Three-index conditions on a few orbitals: borylphosphaethyne (H₂BCP) with C–P at 1.9 Å, (10e, 10o)

The model geometry is planar C2v, with these bond lengths in Å: C–P 1.56; B–C 1.51; each B–H 1.20. Angles: P–C–B 180°, H1–B–C 120°. From there C–P is set to 1.9 Å, the pieces moving rigidly. H is the Coulomb Hamiltonian of 10 electrons in the 10 natural orbitals of a ¹A₁ CASSCF/cc-pVDZ solution, with 9 inner orbitals (6 a₁, 1 b₁, 2 b₂) kept full. This finite model is defined by its integrals in double precision, and its lower bounds say nothing about the continuum.

Orbitals (C2v labels; main atomic weights):
1 (a₁): on P; P 3s 83%
2 (a₁): σ(B–C); C 2s 35%, B 2p 29%, C 2p 21%
3 (a₁): σ(C–P); P 3p 45%, C 2p 34%
4 (b₂): in-plane π(C–P); P 3p 60%, C 2p 39%
5 (b₁): π(C–P, B–C); C 2p 49%, P 3p 43%
6 (b₁): π*(C–P); P 3p 57%, C 2p 37%
7 (b₂): in-plane π*(C–P); C 2p 58%, P 3p 40%
8 (a₁): σ*(C–P); P 3p 50%, C 2s 24%
9 (a₁): σ*(B–C); B 2p 29%, C 2p 25%, B 2s 23%
10 (b₁): π*(B–C); B 2p 60%, C 2p 11%, non-valence 29%

The determinant Φ with occupations |2222200000⟩ lies at −404.2942 hartree. E is H's lowest singlet eigenvalue, in millihartree (mEh) from there, and −E will be called the correlation energy. On which orbitals must T1 and T2′ be imposed to mend the DQG lower bound?

Energy bounds are rounded outwards (lower ones down, upper ones up). The gaps and percentages that follow come from the printed numbers.

⟨H⟩ is linear in the one- and two-electron density matrices (the moments), so its minimum under conditions that every state obeys is a lower bound, here certified in interval arithmetic. The minimizing moments are called the optimum. With annihilators a, occupations n = a†a and their total N, ⟨B†B⟩ ≥ 0 for any linear combination B of monomials aa (D), a†a† (Q) or a†a (G). For aaa (T1) or a†aa (T2), the three-electron terms cancel in ⟨B†B + BB†⟩ ≥ 0. T2′ is ⟨B†B + CC†⟩ ≥ 0, where C is of type a†aa and B adds single annihilators to it. The moments are spin-invariant, and obey the sum rules ⟨X(N − 10)⟩ = ⟨XS_z⟩ = 0 for X = 1 or a†a.

Full CI (5,072 ¹A₁ functions) gives a state Ψ with the leading weights |2222200000⟩ 0.811, |2222020000⟩ 0.045, |2221111000⟩ 0.038, |2220202000⟩ 0.035, |2211201100⟩ 0.012, |2212110100⟩ 0.010 and occupations 1.991, 1.978, 1.946, 1.848, 1.821, 0.177, 0.157, 0.054, 0.016, 0.013. Ψ proves E ≤ −181.26 and is numerically exact, so a lower bound's gap to that is its own slack. DQG gives E ≥ −219.2 in 0.6 s, a gap of 37.94 mEh, or 21% of the correlation energy.

Restricted to k orbitals, T1 and T2′ are matrices with one row for each operator, or k(2k² − k + 1) spin-adapted rows. The DQG optimum, with (uncertified) occupations 1.977, 1.964, 1.935, 1.829, 1.802, 0.205, 0.172, 0.064, 0.025, 0.028, violates them by over 10⁻⁵ on 5 of the 45 pairs, 74 of the 120 triples and 197 of the 210 quadruples of orbitals. An eigenvalue is the least value of a condition's mean square over B with coefficients of norm 1. Each line below adds the conditions on one of the most violated sets to DQG, or on all sets of a size at once, as separate matrices.
orbitals | rows | lowest eigenvalue | E ≥ | DQG gap closed
{5,7} | 14 | −0.0083 | −219.1 | 0.3%
{2,10} | 14 | −0.0054 | −219.0 | 0.5%
{5,7,8} | 48 | −0.011 | −219.0 | 0.5%
{5,6,7} | 48 | −0.011 | −219.0 | 0.5%
{3,5,7} | 48 | −0.0097 | −219.0 | 0.5%
{5,6,7,8} | 116 | −0.013 | −218.8 | 1.1%
{4,5,6,7} | 116 | −0.013 | −218.8 | 1.1%
{3,5,6,7} | 116 | −0.013 | −218.8 | 1.1%
{5,7,8,10} | 116 | −0.012 | −218.9 | 0.8%
all pairs | 630 | – | −218.8 | 1.1%
all triples | 5760 | – | −217.7 | 4.0%

Now grow the best of those quadruples, 3 [σ(C–P)], 5 [π(C–P, B–C)], 6 [π*(C–P)] and 7 [in-plane π*(C–P)], by adding each time the orbital that exposes the lowest eigenvalue. The DQG optimum violates T1 on the set. Take B₁ = a₇↓a₆↑a₅↑ and B₂ = a₇↑a₆↑a₅↓ (braces are anticommutators).
rounded mean of | Ψ | DQG
{B₁†, B₁} = n₅↑n₆↑n₇↓ + (1−n₅↑)(1−n₆↑)(1−n₇↓) = 1 − n₅↑ − n₆↑ − n₇↓ + n₅↑n₆↑ + n₅↑n₇↓ + n₆↑n₇↓ | 0.0185 | 0.0192
{B₂†, B₂} = n₅↓n₆↑n₇↑ + (1−n₅↓)(1−n₆↑)(1−n₇↑) | 0.0137 | 0.0092
{B₁†, B₂} = [n₆↑ + (1−n₆↑)]a†₅↑a†₇↓a₇↑a₅↓ = a†₅↑a†₇↓a₇↑a₅↓ | 0.0053 | 0.0142
In the last column the cross term's size exceeds the Cauchy–Schwarz limit √(0.0192×0.0092) = 0.0133. For B = 2B₁ − 3B₂, ⟨B†B + BB†⟩ = 4×0.0192 + 9×0.0092 − 12×0.0142 = −0.0108, against 0.1337 in Ψ.
The DQG optimum violates T2′ on the set. Take B₁ = a†₅↓a₆↑a₅↑ and B₂ = a†₇↓a₇↑a₆↑.
rounded mean of | Ψ | DQG
{B₁†, B₁} = n₅↑(1−n₅↓)n₆↑ + (1−n₅↑)n₅↓(1−n₆↑) = n₅↓ − n₅↑n₅↓ + n₅↑n₆↑ − n₅↓n₆↑ | 0.0180 | 0.0225
{B₂†, B₂} = n₆↑n₇↑(1−n₇↓) + (1−n₆↑)(1−n₇↑)n₇↓ | 0.0120 | 0.0063
{B₁†, B₂} = −[n₆↑ + (1−n₆↑)]a†₅↑a†₇↓a₇↑a₅↓ = −a†₅↑a†₇↓a₇↑a₅↓ | −0.0053 | −0.0142
In the last column the cross term's size exceeds the Cauchy–Schwarz limit √(0.0225×0.0063) = 0.0119. For B = B₁ + 2B₂, ⟨B†B + BB†⟩ = 0.0225 + 4×0.0063 − 4×0.0142 = −0.0091, against 0.0448 in Ψ. With 116 rows on {3,5,6,7} (0.8 s), E ≥ −218.8: 1.1% of the DQG gap is closed.

Adding orbital 1, 2, 4, 8, 9 or 10 would expose an eigenvalue of −0.0060, −0.0079, −0.010, −0.0072, −0.0023 or −0.0050, so 4 [in-plane π(C–P)] is next. The previous optimum violates T1 on the enlarged set. Take B₁ = a₇↑a₅↓a₅↑, B₂ = a₆↑a₅↓a₄↑, B₃ = a₆↓a₅↑a₄↑ and B₄ = a₇↑a₄↓a₄↑.
rounded mean of | Ψ | optimum
{B₁†, B₁} = n₅↑n₅↓n₇↑ + (1−n₅↑)(1−n₅↓)(1−n₇↑) = 1 − n₅↑ − n₅↓ − n₇↑ + n₅↑n₅↓ + n₅↑n₇↑ + n₅↓n₇↑ | 0.0959 | 0.1011
{B₂†, B₂} = n₄↑n₅↓n₆↑ + (1−n₄↑)(1−n₅↓)(1−n₆↑) | 0.0350 | 0.0482
{B₃†, B₃} = n₄↑n₅↑n₆↓ + (1−n₄↑)(1−n₅↑)(1−n₆↓) | 0.0127 | 0.0099
{B₄†, B₄} = n₄↑n₄↓n₇↑ + (1−n₄↑)(1−n₄↓)(1−n₇↑) | 0.0040 | 0.0026
{B₁†, B₂} = [n₅↓ + (1−n₅↓)]a†₅↑a†₇↑a₆↑a₄↑ = a†₅↑a†₇↑a₆↑a₄↑ | 0.0506 | 0.0668
{B₁†, B₃} = −[n₅↑ + (1−n₅↑)]a†₅↓a†₇↑a₆↓a₄↑ = −a†₅↓a†₇↑a₆↓a₄↑ | −0.0180 | −0.0274
{B₁†, B₄} = [n₇↑ + (1−n₇↑)]a†₅↑a†₅↓a₄↓a₄↑ = a†₅↑a†₅↓a₄↓a₄↑ | 0.0079 | 0.0077
{B₂†, B₃} = [n₄↑ + (1−n₄↑)]a†₅↓a†₆↑a₆↓a₅↑ = a†₅↓a†₆↑a₆↓a₅↑ | −0.0122 | −0.0155
{B₂†, B₄} = [n₄↑ + (1−n₄↑)]a†₅↓a†₆↑a₇↑a₄↓ = a†₅↓a†₆↑a₇↑a₄↓ | 0.0039 | 0.0070
{B₃†, B₄} = [n₄↑ + (1−n₄↑)]a†₅↑a†₆↓a₇↑a₄↓ = a†₅↑a†₆↓a₇↑a₄↓ | −0.0012 | −0.0039
For B = B₁ − B₂ + 2B₃ + 2B₄, the last column gives ⟨B†B + BB†⟩ = 0.1011 + 0.0482 + 4×0.0099 + 4×0.0026 − 2×0.0668 − 4×0.0274 + 4×0.0077 + 4×0.0155 − 4×0.0070 − 8×0.0039 = −0.0103, against 0.0797 in Ψ.
The previous optimum violates T2′ on the enlarged set. Take B₁ = a†₄↓a₅↓a₅↑, B₂ = a†₇↓a₆↓a₅↑ and B₃ = a†₇↓a₆↑a₅↓.
rounded mean of | Ψ | optimum
{B₁†, B₁} = (1−n₄↓)n₅↑n₅↓ + n₄↓(1−n₅↑)(1−n₅↓) = n₄↓ − n₄↓n₅↑ − n₄↓n₅↓ + n₅↑n₅↓ | 0.0946 | 0.0985
{B₂†, B₂} = n₅↑n₆↓(1−n₇↓) + (1−n₅↑)(1−n₆↓)n₇↓ | 0.0357 | 0.0456
{B₃†, B₃} = n₅↓n₆↑(1−n₇↓) + (1−n₅↓)(1−n₆↑)n₇↓ | 0.0134 | 0.0102
{B₁†, B₂} = [n₅↑ + (1−n₅↑)]a†₅↓a†₇↓a₆↓a₄↓ = a†₅↓a†₇↓a₆↓a₄↓ | 0.0506 | 0.0668
{B₁†, B₃} = −[n₅↓ + (1−n₅↓)]a†₅↑a†₇↓a₆↑a₄↓ = −a†₅↑a†₇↓a₆↑a₄↓ | −0.0180 | −0.0274
{B₂†, B₃} = [(1−n₇↓) + n₇↓]a†₅↑a†₆↓a₆↑a₅↓ = a†₅↑a†₆↓a₆↑a₅↓ | −0.0122 | −0.0155
For B = B₁ − B₂ + B₃, the last column gives ⟨B†B + BB†⟩ = 0.0985 + 0.0456 + 0.0102 − 2×0.0668 − 2×0.0274 + 2×0.0155 = −0.0031, against 0.0309 in Ψ. With 230 rows on {3,4,5,6,7} (0.9 s), E ≥ −218.4: 2.1% of the DQG gap is closed.

Adding orbital 1, 2, 8, 9 or 10 would expose an eigenvalue of −0.0063, −0.010, −0.0081, −0.0042 or −0.0079, so 2 [σ(B–C)] is next. The previous optimum violates T1 on the enlarged set. Take B₁ = a₅↓a₄↑a₂↑, B₂ = a₅↑a₄↓a₂↑ and B₃ = a₇↓a₆↑a₂↑.
rounded mean of | Ψ | optimum
{B₁†, B₁} = n₂↑n₄↑n₅↓ + (1−n₂↑)(1−n₄↑)(1−n₅↓) = 1 − n₂↑ − n₄↑ − n₅↓ + n₂↑n₄↑ + n₂↑n₅↓ + n₄↑n₅↓ | 0.8559 | 0.8474
{B₂†, B₂} = n₂↑n₄↓n₅↑ + (1−n₂↑)(1−n₄↓)(1−n₅↑) | 0.8557 | 0.8451
{B₃†, B₃} = n₂↑n₆↑n₇↓ + (1−n₂↑)(1−n₆↑)(1−n₇↓) | 0.0344 | 0.0291
{B₁†, B₂} = [n₂↑ + (1−n₂↑)]a†₄↑a†₅↓a₅↑a₄↓ = a†₄↑a†₅↓a₅↑a₄↓ | −0.0171 | −0.0253
{B₁†, B₃} = [n₂↑ + (1−n₂↑)]a†₄↑a†₅↓a₇↓a₆↑ = a†₄↑a†₅↓a₇↓a₆↑ | 0.0769 | 0.0840
{B₂†, B₃} = [n₂↑ + (1−n₂↑)]a†₄↓a†₅↑a₇↓a₆↑ = a†₄↓a†₅↑a₇↓a₆↑ | −0.1145 | −0.1372
For B = B₁ − 2B₂ − 12B₃, the last column gives ⟨B†B + BB†⟩ = 0.8474 + 4×0.8451 + 144×0.0291 + 4×0.0253 − 24×0.0840 − 48×0.1372 = −0.0822, against 1.9591 in Ψ.
The previous optimum violates T2′ on the enlarged set. Take B₁ = a†₆↓a₄↑a₂↑ and B₂ = a†₅↓a₇↑a₂↑.
rounded mean of | Ψ | optimum
{B₁†, B₁} = n₂↑n₄↑(1−n₆↓) + (1−n₂↑)(1−n₄↑)n₆↓ = n₆↓ + n₂↑n₄↑ − n₂↑n₆↓ − n₄↑n₆↓ | 0.8508 | 0.8374
{B₂†, B₂} = n₂↑(1−n₅↓)n₇↑ + (1−n₂↑)n₅↓(1−n₇↑) | 0.0290 | 0.0204
{B₁†, B₂} = [n₂↑ + (1−n₂↑)]a†₄↑a†₅↓a₇↑a₆↓ = a†₄↑a†₅↓a₇↑a₆↓ | −0.1145 | −0.1372
In the last column the cross term's size exceeds the Cauchy–Schwarz limit √(0.8374×0.0204) = 0.1307. For B = B₁ + 6B₂, ⟨B†B + BB†⟩ = 0.8374 + 36×0.0204 − 12×0.1372 = −0.0746, against 0.5208 in Ψ. With 402 rows on {2,3,4,5,6,7} (1.1 s), E ≥ −217.0: 5.8% of the DQG gap is closed.

Adding orbital 1, 8, 9 or 10 would expose an eigenvalue of −0.0086, −0.012, −0.0084 or −0.0097, so 8 [σ*(C–P)] is next. With 644 rows on {2,3,4,5,6,7,8} (1.6 s), E ≥ −213.8: 14% of the DQG gap is closed.

Adding orbital 1, 9 or 10 would expose an eigenvalue of −0.015, −0.0099 or −0.013, so 1 [on P] is next. With 968 rows on {1,2,3,4,5,6,7,8} (3.2 s), E ≥ −206.0: 35% of the DQG gap is closed.

Adding orbital 9 or 10 would expose an eigenvalue of −0.010 or −0.015, so 10 [π*(B–C)] is next. With 1,386 rows on {1,2,3,4,5,6,7,8,10} (5.8 s), E ≥ −197.79: 56% of the DQG gap is closed.

Orbital 9 [σ*(B–C)] comes last. With 1,910 rows on {1,2,3,4,5,6,7,8,9,10} (10 s), E ≥ −184.18: 92% of the DQG gap is closed, and 2.92 mEh (1.6% of the correlation energy) is left.

So 9 of the 10 orbitals, with 73% of the rows, bring 61% of what all 10 gain.